Effective mass along ∇z from the ground state's density, in a body-centred tetragonal lattice with space group I4̄m2

In the infinite continuum, H = −∇² + (∇²√ρ)/√ρ has ground state √ρ, where

ρ = 1 + 0.3 C₁ − 0.2 C₂
C₁ = cos x cos z + cos y cos z
C₂ = cos x sin z − cos y sin z

The coordinates are the phases of the reciprocal basis vectors, in which ∇² = ∂x² + ∂y² + 0.75∂z². For small k along ∇z the lowest band is φ|k|². Bound φ = m/m*, which is also a mean-field condensate's superfluid fraction at this density.

Bounds are rounded outwards (lower ones down, upper ones up). Percentages come from the printed numbers.

For periodic u, the state √ρ exp(iκ(z + u)) has energy κ²J, where J = ⟨ρ|∇(z + u)|²⟩ is a mean over the cell. The best u is exact to order κ², so φ = min J/0.75. Subdividing the cell proves 0.39 ≤ ρ ≤ 1.61, so φ ≥ 0.39. By Cauchy–Schwarz, any conserved current also gives a lower bound. A uniform one gives φ ≥ 1/⟨1/ρ⟩ ≥ 0.92, and straight streamlines (Leggett) the mean of each line's harmonic mean, φ ≥ 0.93. At fixed z, ρ averages to 1, so no u(z) improves on φ ≤ 1.

Any u has a residual r = ∇·ρ∇(z + u), and correcting it would lower J by exactly ⟨r (−∇·ρ∇)⁻¹ r⟩. Replacing ρ there by its extremes puts the minimum between J − R/0.39 and J − R/1.61, where R = ⟨r (−∇²)⁻¹ r⟩. These seven waves are needed, with −∇²f = tf:

wave | t | mean square
f₁ = cos x cos z − cos y cos z | 1.75 | 1/2
f₂ = cos x sin z + cos y sin z | 1.75 | 1/2
f₃ = sin 2z | 3 | 1/2
f₄ = cos 2x − cos 2y | 4 | 1
f₅ = cos x cos y sin 2z | 5 | 1/8
f₆ = cos 2x cos 2z − cos 2y cos 2z | 7 | 1/2
f₇ = cos 2x sin 2z + cos 2y sin 2z | 7 | 1/2

∇z·∇C₁ = −0.75 f₂ and ∇z·∇C₂ = 0.75 f₁. So u = 0 has r = −0.15 f₁ − 0.225 f₂ and R = 0.15²×(1/2)/1.75 + 0.225²×(1/2)/1.75 ≈ 0.020893, giving 0.928 ≤ φ ≤ 0.983, which gains nothing from below. Next vary u in f₁ and f₂.

−∇·(C₁∇f₁) = (1/2) f₄ + (7/8) f₆
−∇·(C₂∇f₁) = (3/4) f₃ − (5/2) f₅ + (7/8) f₇
−∇·(C₁∇f₂) = (3/4) f₃ + (5/2) f₅ + (7/8) f₇
−∇·(C₂∇f₂) = (1/2) f₄ − (7/8) f₆

With coefficients c₁ and c₂, J = 0.75 + 0.15 c₁ + 0.225 c₂ + 0.875 c₁² + 0.875 c₂². Near its minimum, u = −0.09 f₁ − 0.13 f₂ has J ≈ 0.72913 and
r = 0.0075 f₁ + 0.0025 f₂ + 0.01575 f₃ + 0.0005 f₄ + 0.1425 f₅ + 0.046375 f₆ + 0.018375 f₇.
Then R ≈ 0.0007447 (its largest parts being 68% from f₅, 21% from f₆ and 5.6% from f₃), so 0.9696 ≤ φ ≤ 0.9716. The best u has the symmetry of ∇z·∇ρ, and all such waves up to a cutoff give:

symmetrized waves in u | J/0.75 ≤ | φ ≥ | φ ≤ | width/(1 − φ) | time
2 with t ≤ 1.75 | 0.9722 | 0.9697 | 0.9716 | 6.6% | 0.7 ms
5 with t ≤ 5 | 0.97142 | 0.97070 | 0.97125 | 1.9% | 0.5 ms
11 with t ≤ 7.75 | 0.971155 | 0.971072 | 0.971135 | 0.22% | 0.5 ms
25 with t ≤ 15.75 | 0.9711206 | 0.9711149 | 0.9711192 | 0.015% | 0.6 ms
57 with t ≤ 28 | 0.97111804 | 0.97111789 | 0.97111801 | 0.00042% | 0.9 ms

So 1.02974096 ≤ m*/m ≤ 1.02974110. Second order in ρ − 1 gives 1 − 0.020893/0.75, which is provably too high, by about 3.5% of 1 − φ. Along ∇x, φ lies in [0.9808, 0.9809], so that direction is lighter.

Changing the modulation gives:

ρ | second order | certified φ
1 + 0.15 C₁ − 0.1 C₂ | 0.9930 | [0.9929, 0.9930]
1 − 0.2 C₂ | 0.9914 | [0.9913, 0.9914]
1 + 0.3 C₁ | 0.9807 | [0.9800, 0.9801]